Error bounds on the electron repulsion of o-xylylene

o-Xylylene, C₈H₈, is the planar ring C(CH₂)–C(CH₂)–CH–CH–CH–CH, numbered 1 to 6 in that order, with C7 on C1 and C8 on C2. The ring atoms lie on a circle in the yz plane, with z pointing from its centre to the middle of C1–C2 and numbers increasing from +z towards +y, and outside bonds are radial (120° angles within substituents). Its bonds, and their symmetric copies, are C1–C2 = 1.52, C2–C3 = 1.46, C3–C4 = 1.36, C4–C5 = 1.45, C1–C7 = 1.36 and C–H = 1.09 Å. Ĥ is the Coulomb Hamiltonian of 8 π electrons (48 more are frozen) in 8 orbitals: π₁² π₂² π₃² π₄² of Hartree–Fock (RHF) in cc-pVDZ, and the 4 virtual π combinations closest to the STO-3G space. Its rounded integrals define a finite-basis problem, not the continuum one. Energies are in mEh, with totals counted from E(RHF) = −307.559 Eh. The Fock levels are π₁ −504 (18% each on C1 and C2), π₂ −387 (19% each on C3 and C6), π₃ −386 (21% each on C4 and C5), π₄ −261 (22% each on C7 and C8), π₅ 143 (21% each on C7 and C8), π₆ 299 (20% each on C3 and C6), π₇ 301 (21% each on C4 and C5) and π₈ 472 (19% each on C1 and C2). Percentages are uncertified weights of orbitals on atoms and, below, of vectors in excitations i → a of the RHF determinant (only the largest are listed).

ψ is the lowest of 900 ¹A₁ states (in C₂v), and A is the electron repulsion, Σ1/r_ij over pairs of the 8 active electrons (in Eh). Operators are projected on these states. Atomic orbitals are the valence STO-3G functions, projected on the active orbitals and Löwdin-orthogonalized. Enclose ⟨A⟩ in ψ from the means E, a and standard deviations σ, Δ of Ĥ, A in trial states φ: configuration interaction truncated by excitation rank. A sharp floor under the second level may be used. Bounds are rounded outwards. Widths are taken from the printed bounds; other table entries, intermediate steps and diagnostics use unrounded values.

As an exception, ratios quoted in the text come from the printed numbers. Bounds on sin θ are rounded up, and the worst-case cos θ down.

On the ¹A₁ states, verified factorizations give A₋ = 5.85 ≤ A ≤ A₊ = 8.81. The determinant's Δ² = 0.466² is 14% π₂ → π₇, 12% π₁ → π₅ and 9.8% π₃ → π₆, and its σ² = 271² is 8.6% π₃ π₄ → π₅ π₇, 7.2% π₂ π₄ → π₅ π₆ and 5.8% π₁ π₂ → π₅ π₇. The second ¹A₁ level (31% π₄² → π₅²), rounded down, is β = 146. A verified Cholesky factorization of Ĥ − β plus a rank-one term proves that only ψ lies below it (this step needs the whole matrix, and is not timed below).

Write ψ = φ cos θ + χ sin θ, with χ ⊥ φ. Any admixture of levels above β adds to the spread of φ's energy, so (Temple, Eckart) tan θ ≤ σ/(β − E), which for CISD is 110.5/(146 + 93.9): at worst, sin θ = 0.419 and cos θ = 0.9079. If B ⪰ 0 has mean b in φ, Cauchy–Schwarz gives ⟨B⟩ ≥ ⟨ψ|B|φ⟩²/b ≥ (b cos θ − Δ sin θ)²/b for a positive bracket (Weinhold). Here a = 6.295 and Δ = 0.3765. For B = A − 5.85 the bracket is 0.445×0.9079 − 0.3765×0.419 = 0.246, so ⟨A⟩ ≥ 5.85 + 0.246²/0.445 ≈ 5.98. For B = 8.81 − A the bracket is 2.515×0.9079 − 0.3765×0.419 = 2.126, so ⟨A⟩ ≤ 8.81 − 2.126²/2.515 ≈ 7.02.

The same steps for each trial state, with the milliseconds taken to find it, give:
φ | dimension | ms | E | σ | a | Δ | sin θ ≤ | lower | upper
RHF | 1 | <0.1 | 0.0 | 271 | 6.447 | 0.466 | 0.881 | A₋ | 8.60
CISD | 81 | 0.5 | −93.9 | 111 | 6.295 | 0.376 | 0.419 | 5.98 | 7.02
CISDT | 289 | 4 | −94.6 | 108 | 6.292 | 0.375 | 0.409 | 5.99 | 6.99
CISDTQ | 611 | 20 | −103.0 | 26.5 | 6.268 | 0.365 | 0.106 | 6.19 | 6.38
CISDTQ5 | 819 | 56 | −103.1 | 24.3 | 6.267 | 0.365 | 0.0972 | 6.19 | 6.37
CISDTQ56 | 891 | 68 | −103.4 | 3.16 | 6.266 | 0.365 | 0.0127 | 6.257 | 6.276

The RHF value, 6.4472, is first excluded by CISDTQ, and CISDTQ56 proves that correlation in this space lowers ⟨A⟩ by 0.171 to 0.191 Eh. The width at CISDTQ56 is 10% of 0.181, the distance from RHF's 6.447 to the uncertified true 6.266.

Diagonalization (uncertified) gives E₀ = −103.38 and ⟨A⟩ = 6.2663, and locates the slack. For some of the trial states, the table compares the bound on sin θ that an exact E₀ would allow with the true value, and then shows what the error χ is made of and how much it changes ⟨A⟩:
φ | E − E₀ | Eckart's √((E − E₀)/(β − E₀)) | true sin θ | χ | unsigned cosine of χ and (A − a)φ | linear term, sin 2θ ⟨χ, Aφ⟩ | ⟨A⟩ − a
CISD | 9.5 | 0.20 | 0.095 | 74% quadruples | 0.41 | −0.029 | −0.028
CISDT | 8.7 | 0.19 | 0.089 | 84% quadruples | 0.40 | −0.027 | −0.026
CISDTQ | 0.34 | 0.037 | 0.013 | 69% 6-fold excitations | 0.16 | −0.0016 | −0.0015
CISDTQ5 | 0.27 | 0.033 | 0.011 | 93% 6-fold excitations | 0.15 | −0.0012 | −0.0012
CISDTQ56 | 0.0033 | 0.0037 | 0.0011 | 63% 8-fold excitations | 0.027 | −2.1×10⁻⁵ | −2.0×10⁻⁵

At CISDT, the bound on sin θ is 4.6 times the truth: it allows for an error only 249 above E₀, while the root-mean-square excitation is 1210.

With CISDTQ56's sin θ ≤ 0.0127, other observables are bounded too:
observable | range | RHF | a | Δ | lower | upper
number of promoted electrons, the total occupation of the orbitals that RHF leaves empty | [0, 8] | 0 | 0.309 | 0.763 | 0.290 | 0.330
π population of C2, the number of electrons in its atomic orbital, averaged over its C₂v images | [0, 2] | 0.972 | 0.974 | 0.394 | 0.963 | 0.984